A ferromagnet with one antiferromagnetic bond on a graph of seven sites and eleven bonds

For spins ½, Dᵢⱼ = 1/4 − Sᵢ·Sⱼ projects a pair on its singlet. Up to which K is the polarized state, of energy 0, a ground state?
  (a) H = D₁₂ + D₁₃ + D₁₄ + 2D₂₅ + D₃₅ + D₃₆ + D₄₅ + D₄₆ + D₅₇ + D₆₇ − K·D₂₆
  (b) H = 2D₁₃ + 2D₁₄ + D₂₅ + D₂₆ + D₃₅ + D₃₆ + D₄₅ + D₄₆ + 2D₅₇ + 2D₆₇ − K·D₁₂
  (c) H = 2D₁₂ + 2D₁₃ + 2D₁₄ + 3D₂₅ + 3D₂₆ + 3D₃₆ + 3D₄₅ + 3D₄₆ + D₅₇ + D₆₇ − K·D₃₅
  (d) H = D₁₂ + D₁₃ + D₁₄ + D₂₅ + D₂₆ + D₃₆ + D₄₅ + D₄₆ + D₅₇ + D₆₇ − K·D₃₅

Bounds are rounded outwards (lower ones down, upper ones up).

(a) By the octopus inequality of Caputo, Liggett and Richthammer, a star of positive couplings obeys Σᵢ JᵢDₖᵢ ≥ Σ JᵢJⱼDᵢⱼ/ΣJ, summed over the pairs of its ends, just as a star of conductances equals a mesh. Remove sites 7, 1, 3, 4 and 5 in turn:
  D₅₇ + D₆₇ ≥ (1/2)D₅₆
  D₁₂ + D₁₃ + D₁₄ ≥ (1/3)D₂₃ + (1/3)D₂₄ + (1/3)D₃₄
  (1/3)D₂₃ + (1/3)D₃₄ + D₃₅ + D₃₆ ≥ (1/24)D₂₄ + (1/8)D₂₅ + (1/8)D₂₆ + (1/8)D₄₅ + (1/8)D₄₆ + (3/8)D₅₆, making (3/8)D₂₄, (17/8)D₂₅, (9/8)D₄₅, (9/8)D₄₆ and (7/8)D₅₆
  (3/8)D₂₄ + (9/8)D₄₅ + (9/8)D₄₆ ≥ (9/56)D₂₅ + (9/56)D₂₆ + (27/56)D₅₆, making (16/7)D₂₅, (2/7)D₂₆ and (19/14)D₅₆
  (16/7)D₂₅ + (19/14)D₅₆ ≥ (304/357)D₂₆, making (58/51)D₂₆
So H ≥ (58/51 − K)D₂₆, whatever the number of flipped spins.

One flipped spin with amplitudes cᵢ has 2⟨ψ|Dᵢⱼ|ψ⟩ = (cᵢ − cⱼ)². Take the network's voltages, in reverse order: c₂ = 51, c₆ = 0,
  c₅ = (32c₂ + 19c₆)/51 = 32
  c₄ = (3c₅ + 3c₆ + c₂)/7 = 21
  c₃ = (3c₅ + 3c₆ + c₂ + c₄)/8 = 21
  c₁ = (c₂ + c₃ + c₄)/3 = 31
  c₇ = (c₅ + c₆)/2 = 16
Then 2⟨ψ|H|ψ⟩ = 20² + 10² + 10² + 2·19² + 11² + 21² + 11² + 21² + 16² + 16² − 51²K = 2958 − 2601K. The threshold is exactly K = 58/51 ≈ 1.1373.

Subtracting the mean of c leaves this unchanged, and makes the squared norm 5724 − 172²/7 = 10484/7. At K = 2, then, the ground-state energy is at least 58/51 − 2 = −44/51 ≥ −0.8628 and at most (2958 − 5202)/(2·(10484/7)) = −3927/5242 ≤ −0.7491. Numerically (uncertified) it is −0.777.

(b) Remove sites 7, 3, 4, 5 and 6 in turn:
  2D₅₇ + 2D₆₇ ≥ D₅₆
  2D₁₃ + D₃₅ + D₃₆ ≥ (1/2)D₁₅ + (1/2)D₁₆ + (1/4)D₅₆, making (5/4)D₅₆
  2D₁₄ + D₄₅ + D₄₆ ≥ (1/2)D₁₅ + (1/2)D₁₆ + (1/4)D₅₆, making D₁₅, D₁₆ and (3/2)D₅₆
  D₁₅ + D₂₅ + (3/2)D₅₆ ≥ (2/7)D₁₂ + (3/7)D₁₆ + (3/7)D₂₆, making (10/7)D₁₆ and (10/7)D₂₆
  (10/7)D₁₆ + (10/7)D₂₆ ≥ (5/7)D₁₂, making D₁₂
So H ≥ (1 − K)D₁₂.

The voltages are c₁ = 4, c₂ = 0,
  c₆ = (c₂ + c₁)/2 = 2
  c₅ = (2c₂ + 3c₆ + 2c₁)/7 = 2
  c₄ = (2c₁ + c₅ + c₆)/4 = 3
  c₃ = (2c₁ + c₅ + c₆)/4 = 3
  c₇ = (c₅ + c₆)/2 = 2
Then 2⟨ψ|H|ψ⟩ = 2·1² + 2·1² + 2² + 2² + 1² + 1² + 1² + 1² − 4²K = 16 − 16K. The threshold is exactly K = 1.

The squared norm becomes 46 − 16²/7 = 66/7. At K = 2, then, the ground-state energy is at least 1 − 2 = −1 and at most (16 − 32)/(2·(66/7)) = −28/33 ≤ −0.8484. Numerically it is −0.882.

(c) Remove sites 7, 1, 2, 4 and 6 in turn:
  D₅₇ + D₆₇ ≥ (1/2)D₅₆
  2D₁₂ + 2D₁₃ + 2D₁₄ ≥ (2/3)D₂₃ + (2/3)D₂₄ + (2/3)D₃₄
  (2/3)D₂₃ + (2/3)D₂₄ + 3D₂₅ + 3D₂₆ ≥ (2/33)D₃₄ + (3/11)D₃₅ + (3/11)D₃₆ + (3/11)D₄₅ + (3/11)D₄₆ + (27/22)D₅₆, making (8/11)D₃₄, (36/11)D₃₆, (36/11)D₄₅, (36/11)D₄₆ and (19/11)D₅₆
  (8/11)D₃₄ + (36/11)D₄₅ + (36/11)D₄₆ ≥ (18/55)D₃₅ + (18/55)D₃₆ + (81/55)D₅₆, making (3/5)D₃₅, (18/5)D₃₆ and (16/5)D₅₆
  (18/5)D₃₆ + (16/5)D₅₆ ≥ (144/85)D₃₅, making (39/17)D₃₅
So H ≥ (39/17 − K)D₃₅.

The voltages are c₃ = 68, c₅ = 0,
  c₆ = (9c₃ + 8c₅)/17 = 36
  c₄ = (9c₅ + 9c₆ + 2c₃)/20 = 23
  c₂ = (9c₅ + 9c₆ + 2c₃ + 2c₄)/22 = 23
  c₁ = (c₂ + c₃ + c₄)/3 = 38
  c₇ = (c₅ + c₆)/2 = 18
Then 2⟨ψ|H|ψ⟩ = 2·15² + 2·30² + 2·15² + 3·23² + 3·13² + 3·32² + 3·23² + 3·13² + 18² + 18² − 68²K = 10608 − 4624K. The threshold is exactly K = 39/17 ≈ 2.2941.

The squared norm becomes 8746 − 206²/7 = 18786/7. At K = 3, then, the ground-state energy is at least 39/17 − 3 = −12/17 ≥ −0.7059 and at most (10608 − 13872)/(2·(18786/7)) = −1904/3131 ≤ −0.6081. Numerically it is −0.625.

(d) Remove sites 7, 1, 2, 4 and 6 in turn:
  D₅₇ + D₆₇ ≥ (1/2)D₅₆
  D₁₂ + D₁₃ + D₁₄ ≥ (1/3)D₂₃ + (1/3)D₂₄ + (1/3)D₃₄
  (1/3)D₂₃ + (1/3)D₂₄ + D₂₅ + D₂₆ ≥ (1/24)D₃₄ + (1/8)D₃₅ + (1/8)D₃₆ + (1/8)D₄₅ + (1/8)D₄₆ + (3/8)D₅₆, making (3/8)D₃₄, (9/8)D₃₆, (9/8)D₄₅, (9/8)D₄₆ and (7/8)D₅₆
  (3/8)D₃₄ + (9/8)D₄₅ + (9/8)D₄₆ ≥ (9/56)D₃₅ + (9/56)D₃₆ + (27/56)D₅₆, making (2/7)D₃₅, (9/7)D₃₆ and (19/14)D₅₆
  (9/7)D₃₆ + (19/14)D₅₆ ≥ (171/259)D₃₅, making (35/37)D₃₅
So H ≥ (35/37 − K)D₃₅.

The voltages are c₃ = 37, c₅ = 0,
  c₆ = (18c₃ + 19c₅)/37 = 18
  c₄ = (3c₅ + 3c₆ + c₃)/7 = 13
  c₂ = (3c₅ + 3c₆ + c₃ + c₄)/8 = 13
  c₁ = (c₂ + c₃ + c₄)/3 = 21
  c₇ = (c₅ + c₆)/2 = 9
Then 2⟨ψ|H|ψ⟩ = 8² + 16² + 8² + 13² + 5² + 19² + 13² + 5² + 9² + 9² − 37²K = 1295 − 1369K. The threshold is exactly K = 35/37 ≈ 0.9459.

The squared norm becomes 2553 − 111²/7 = 5550/7. At K = 1, then, the ground-state energy is at least 35/37 − 1 = −2/37 ≥ −0.0541 and at most (1295 − 1369)/(2·(5550/7)) = −7/150 ≤ −0.0466. Numerically it is −0.047.